Temple and Lehmann bounds for the Buckingham polarization potential in the s wave

In the continuum in three dimensions, H = −∇² + V(r) (ħ = 1, mass ½), with V(r) = −300/(1 + r²)². Bound the lowest level E with ℓ = 0, using N-term polynomials in r times r e^(−6r) or in r² times r e^(−10r²) as reduced radial functions. Errors are relative to the binding energy.

Bounds are rounded outwards (lower ones down, upper ones up), and Temple's parameter ρ is rounded down. Errors and the gap come from the printed numbers.

Temple's bound, E ≥ ⟨H⟩ − σ²/(ρ − ⟨H⟩) with σ² = ⟨H²⟩ − ⟨H⟩², follows from (H − E)(H − ρ) ≥ 0. It needs a ρ above ⟨H⟩ and no higher than the rest of this sector's spectrum. Interval arithmetic shows V ≥ −33.245 − 266.76 sech²(1.5r). That Pöschl–Teller potential, a constant plus α²s(s − 1)/sinh²(αr) − α²b(b + 1) sech²(αr) with α = 1.5, s = 1 and b = 10.4, adds −α²(b − s − 2n)² to that constant for n nodes. It therefore has its second level at −33.245 − (1.5·7.4)² ≈ −156.46, so take ρ = −157. For reference, node counting gives −232.015525 < E < −232.015524. The tables give the N-term Ritz upper bound, that state's variance and Temple bound, and Lehmann's lower bound. Brackets give errors from the middle of the node count's interval.

For u = r e^(−6r), Hu/u = 12/r − 36 − 300/(1 + r²)². ⟨1/r⟩ = 6 and ⟨1/(1 + r²)²⟩ ≈ 0.8692656, so ⟨H⟩ ≈ −224.7797. The square is 144/r² − 864/r + 1296 − 7200/(r(1 + r²)²) + 21600/(1 + r²)² + 90000/(1 + r²)⁴, so ⟨H²⟩ ≈ 10368.0 − 5184.0 + 1296.0 − 40160.4 + 18776.1 + 69356.4 ≈ 54452.1 and σ² ≈ 3926.2. Temple subtracts 3926.2/67.780 ≈ 57.93.
With u normalized and ru added, the matrices of 1, H and H² are S ≈ [[1, 0.25], [0.25, 0.0833333]], H ≈ [[−224.78, −56.9457], [−56.9457, −17.112]] and G ≈ [[54452.1, 12617], [12617, 3730.95]]. From the unrounded entries, Ritz's equation is λ² + 353.799λ + 28974.0 ≈ 0. Lehmann's bound, the best Temple bound in the span, is the root below ρ of det(G − ρH − λ(H − ρS)), here λ² − 445.839λ − 162078 ≈ 0.
N | Ritz | its σ² | its Temple bound | Lehmann
1 | −224.7 (3.2%) | 3930 | −283 (22%) | −283 (22%)
2 | −225.0 (3.0%) | 3010 | −270 (16%) | −237.3 (2.3%)
3 | −230.59 (0.61%) | 248 | −234.0 (0.86%) | −233.00 (0.42%)
4 | −231.72 (0.13%) | 439 | −237.6 (2.4%) | −233.00 (0.42%)
6 | −231.90 (0.050%) | 80.8 | −232.98 (0.42%) | −232.096 (0.035%)
8 | −232.0078 (0.0033%) | 27.8 | −232.38 (0.16%) | −232.064 (0.021%)
At N = 8 (1.1 s), the Ritz state's innermost 1% of probability carries 87% of σ², and its outermost 1% carries 1%.

For u = r e^(−10r²), Hu/u = 60 − 400r² − 300/(1 + r²)². ⟨r²⟩ = 3/40 = 0.075 and ⟨1/(1 + r²)²⟩ ≈ 0.8729624, so ⟨H⟩ ≈ −231.88872. The square is 3600 − 48000r² + 160000r⁴ − 36000/(1 + r²)² + 240000r²/(1 + r²)² + 90000/(1 + r²)⁴, so ⟨H²⟩ ≈ 3600.00 − 3600.00 + 1500.00 − 31426.65 + 14415.32 + 69299.69 ≈ 53788.36 and σ² ≈ 15.98. Temple subtracts 15.98/74.89 ≈ 0.2134.
Adding r²u gives S ≈ [[1, 0.075], [0.075, 0.009375]], H ≈ [[−231.889, −17.2691], [−17.2691, −1.86674]] and G ≈ [[53788.4, 3987.8], [3987.8, 385.878]]. From the unrounded entries, Ritz's equation is λ² + 386.75214λ + 35907.078 ≈ 0. Lehmann's is λ² + 347.75119λ + 26845.298 ≈ 0.
N | Ritz | its σ² | its Temple bound | Lehmann
1 | −231.8887 (0.055%) | 15.98 | −232.103 (0.038%) | −232.103 (0.038%)
2 | −231.9406 (0.032%) | 11.14 | −232.090 (0.032%) | −232.078 (0.027%)
3 | −232.01478 (0.00032%) | 0.203 | −232.0175 (0.00085%) | −232.0172 (0.00072%)
4 | −232.01514 (0.00017%) | 0.103 | −232.01652 (0.00043%) | −232.01641 (0.00038%)
6 | −232.0155209 (1.6×10⁻⁶%) | 0.00126 | −232.015538 (5.8×10⁻⁶%) | −232.015537 (5.4×10⁻⁶%)
At N = 6 (1.1 s), the Ritz state's innermost 1% of probability carries 4% of σ², and its outermost 1% carries 47%.

With ρ = −157, the tables give at best −232.015537 ≤ E ≤ −232.0155209, a gap of 6.9×10⁻⁶%.